Which solvable potential comes closest to a sum of two powers?

In the continuum in three dimensions, H = −∇² + V(r) (ħ = 1, mass ½), with V(r) = r^(1/3) − 15/r. With n radial nodes, bound the levels (n = 0, ℓ = 0), (n = 1, ℓ = 0), (n = 0, ℓ = 2) and (n = 1, ℓ = 1) by pointwise comparison with solvable potentials. Errors, in brackets, are relative to the kinetic energy.

Bounds are rounded outwards (lower ones down, upper ones up). Errors and the gap come from the printed numbers.

Let U be V plus the centrifugal term. If U − W ≥ c everywhere, min–max puts each level above c plus W's level, and U − W ≤ c puts it below. Each c is proved in interval arithmetic, for rounded parameters. Only some of the forms tried are listed. On each side the last is the best, leaving aside any that barely improves on a simpler one. Errors are measured from the middle of the node count's interval.

For n = 0, ℓ = 0, U = r^(1/3) − 15/r, and a validated node count gives −55.6870 < E < −55.6869, with a kinetic energy near 56.4.
- The Coulomb form, W = s(s − 1)/r² − b/r, has the level −b²/(2n + 2s)². With s = 1 and b = 15.1: W = −15.1/r and U − W ≥ 0.986, tightest at r ≈ 0.40. Adding −(15.1/2)² ≈ −57.003 gives E ≥ −56.02 (0.59%).
- From below, the search found no gain from moving s away from 1 in the Coulomb form.
- The oscillator form, W = s(s − 1)/r² + b²r², has the level b(4n + 2s + 1). With s = 1 and b = 17: W = 289r² and U − W ≤ −75.33, tightest at r ≈ 0.30. Adding 17·3 ≈ 51.00 gives E ≤ −24.3 (56%).
- The trigonometric Rosen–Morse form, W = s(s − 1)α²/sin²(αr) − bα cot(αr), has the level −b²/(2n + 2s)² + α²(n + s)² inside a wall at π/α. With α = 0.38, s = 1 and b = 15: W = −5.7 cot(0.38r) and U − W ≤ 0.4528, tightest at r ≈ 0.31. Adding 0.38² − (15/2)² ≈ −56.1056 gives E ≤ −55.652 (0.062%).
- From above, the search found no gain from moving s away from 1 in the oscillator form.
The gap is 0.65%. This is how far the two best curves lie from U:
r | 0.038 | 0.089 | 0.18 | 0.31 | 0.5
probability inside r | 2% | 15% | 51% | 84% | 98%
Coulomb, below | 1.982 | 0.584 | 0.134 | 0.013 | 0.008
trigonometric Rosen–Morse, above | 0.144 | 0.071 | 0.018 | 0.00004 | 0.021

For n = 1, ℓ = 0, U = r^(1/3) − 15/r, and a validated node count gives −13.1572 < E < −13.1571, with a kinetic energy near 14.4.
- Coulomb, with s = 1 and b = 15.1: W = −15.1/r and U − W ≥ 0.986, tightest at r ≈ 0.40. Adding −(15.1/4)² ≈ −14.251 gives E ≥ −13.27 (0.78%).
- Oscillator, with s = 1 and b = 1.43: W = 2.0449r² and U − W ≤ −13.43, tightest at r ≈ 1.6. Adding 1.43·7 ≈ 10.01 gives E ≤ −3.4 (68%).
- Trigonometric Rosen–Morse, with α = 0.26, s = 1 and b = 15: W = −3.9 cot(0.26r) and U − W ≤ 0.6607, tightest at r ≈ 0.96. Adding 0.52² − (15/4)² ≈ −13.7921 gives E ≤ −13.131 (0.18%).

For n = 0, ℓ = 2, U = r^(1/3) − 15/r + 6/r², and a validated node count gives −5.1546 < E < −5.1545, with a kinetic energy near 6.61.
- Coulomb, with s = 3 and b = 15.4: W = 6/r² − 15.4/r and U − W ≥ 1.3955, tightest at r ≈ 1.1. Adding −(15.4/6)² ≈ −6.5878 gives E ≥ −5.193 (0.58%).
- Oscillator, with s = 3 and b = 1.43: W = 6/r² + 2.0449r² and U − W ≤ −13.432, tightest at r ≈ 1.6. Adding 1.43·7 ≈ 10.010 gives E ≤ −3.42 (26%).
- Trigonometric Rosen–Morse, with α = 0.17, s = 3.01 and b = 15.3: W = 0.17484789/sin²(0.17r) − 2.601 cot(0.17r) and U − W ≤ 1.0614, tightest at r ≈ 0.48. Adding 0.5117² − (15.3/6.02)² ≈ −6.1975 gives E ≤ −5.136 (0.28%).

For n = 1, ℓ = 1, U = r^(1/3) − 15/r + 2/r², and a validated node count gives −5.0968 < E < −5.0967, with a kinetic energy near 6.63.
- Coulomb, with s = 2 and b = 15.4: W = 2/r² − 15.4/r and U − W ≥ 1.3955, tightest at r ≈ 1.1. Adding −(15.4/6)² ≈ −6.5878 gives E ≥ −5.193 (1.5%).
- Oscillator, with s = 2 and b = 0.731: W = 2/r² + 0.534361r² and U − W ≤ −7.981, tightest at r ≈ 2.5. Adding 0.731·9 ≈ 6.579 gives E ≤ −1.40 (56%).
- Trigonometric Rosen–Morse, with α = 0.19, s = 2.01 and b = 15.2: W = 0.07328661/sin²(0.19r) − 2.888 cot(0.19r) and U − W ≤ 0.9642, tightest at r ≈ 1.4. Adding 0.5719² − (15.2/6.02)² ≈ −6.0481 gives E ≤ −5.083 (0.21%).

By these comparisons, the step from (n = 1, ℓ = 0) up to (n = 0, ℓ = 2) is between 7.93 and 8.14, which proves their order.